Seven quantum particles joined as a network of 9 bonds: bounds from springs

Seven distinguishable particles of mass 1 move in the two-dimensional continuum at zero total momentum. They are bonded along 12, 13, 16, 23, 24, 27, 47, 56, 67, and H = Σpᵢ²/2mᵢ + Σ_bonds v(r), with ħ = 1. Bound the ground-state energy E for v = −1/r and v = r.

Bounds are rounded outwards (lower ones down, upper ones up), and the constants in their formulas in the safe direction. Percentages come from the printed numbers.

If the kinetic energy is at least Σap², with each p conjugate to its bond, then E is at least the sum of the lowest levels e(a) of ap² + v. The naive split divides each particle's 1/2m equally among its bonds. Any springs kr²/2 on the bonds give a split that wastes nothing: if their ground state has ⟨r²⟩ = D on a bond, then a = kD²/2 and p = Σₗ⟨rₗ·r⟩pₗ/⟨r²⟩ (optimized Hall–Post). In the tables D, a and e are rounded down in turn, and sums count each bond of a row. For k = 1 the normal modes' z = ω² solve (z² − 5z + 3)(z² − 5z + 5)(z² − 8z + 14) = 0, and are 0.697, 1.38, 2.59, 3.62, 4.30, 5.41, so Σω = ΣD ≈ 9.92.
bonds | naive a | D | a
12, 27 | 1/6 + 1/8 = 7/24 | 0.999900 | 0.499900
13, 47 | 1/6 + 1/4 = 5/12 | 1.105557 | 0.611128
16, 67 | 1/6 + 1/6 = 1/3 | 1.110076 | 0.616134
23, 24 | 1/8 + 1/4 = 3/8 | 1.083505 | 0.586991
56 | 1/2 + 1/6 = 2/3 | 1.323800 | 0.876223

For v = −1/r, scaling gives e(a) = −1/a. The best springs obey k ∝ 1/D^(3/2), solved by iteration (0.06 s) and rounded.
bond | naive e | e at k = 1 | tuned k | D | a | e
12 (×2) | −3.429 | −2.001 | 1 | 1.0472 | 0.5483 | −1.824
13 (×2) | −2.400 | −1.637 | 0.8 | 1.2139 | 0.5894 | −1.697
16 (×2) | −3.000 | −1.624 | 0.74 | 1.2814 | 0.6075 | −1.647
23 (×2) | −2.667 | −1.704 | 0.85 | 1.1695 | 0.5812 | −1.721
56 | −1.500 | −1.142 | 0.3 | 2.3363 | 0.8187 | −1.222
Summing over bonds gives E ≥ −24.492 (naive), −15.074 (k = 1) and −15.000 (tuned k). Parabolas α + 0.756 kr²/2 that touch v lie above it, so envelope theory gives Σα + Σω ≤ −11.245 + 8.623 × √0.756, and E ≤ −3.747. A Gaussian with variances sD has ⟨H⟩ ≤ 2.1556/s − 10.076/√s, so E ≤ −11.774 at s = 0.183. Write it as exp(−ρ²/4s). Any function of this hyperradius ρ sees at most −0.71854∇² − 32.668/ρ in 12 dimensions, the operator that reproduces those terms, so E ≤ −12.274.
Thus −15.000 ≤ E ≤ −12.274. Relative to the best upper bound, the three splits fall short by 100%, 23% and 22%, and the envelope misses by 69%. Tuning the springs closes 3% of the gap left at k = 1.

For v = r, scaling gives e(a) ≥ 1.73721 a^(1/3). The best springs obey k ∝ 1/√D, solved by iteration (0.06 s) and rounded.
bond | naive e | e at k = 1 | tuned k | D | a | e
12 (×2) | 1.152 | 1.37873 | 1 | 1.010802 | 0.510860 | 1.38873
13 (×2) | 1.297 | 1.47422 | 0.95 | 1.129895 | 0.606414 | 1.47042
16 (×2) | 1.204 | 1.47823 | 0.94 | 1.142580 | 0.613579 | 1.47619
23 (×2) | 1.252 | 1.45455 | 0.96 | 1.103848 | 0.584870 | 1.45279
56 | 1.517 | 1.66235 | 0.84 | 1.438740 | 0.869388 | 1.65802
Summing over bonds gives E ≥ 11.327 (naive), 13.23381 (k = 1) and 13.23428 (tuned k). Parabolas α + 0.99 kr²/2 that touch v lie above it, so envelope theory gives Σα + Σω ≤ 4.802 + 9.645 × √0.99, and E ≤ 14.399. A Gaussian with variances sD has ⟨H⟩ ≤ 2.4111/s + 12.001 √s, so E ≤ 13.284 at s = 0.545. Functions of its hyperradius see at most −0.80370∇² + 3.5373 ρ in 12 dimensions, so E ≤ 13.272.
Thus 13.23428 ≤ E ≤ 13.272. Relative to the best upper bound, the three splits fall short by 15%, 0.29% and 0.28%, and the envelope misses by 8.5%. Tuning the springs closes 1% of the gap left at k = 1.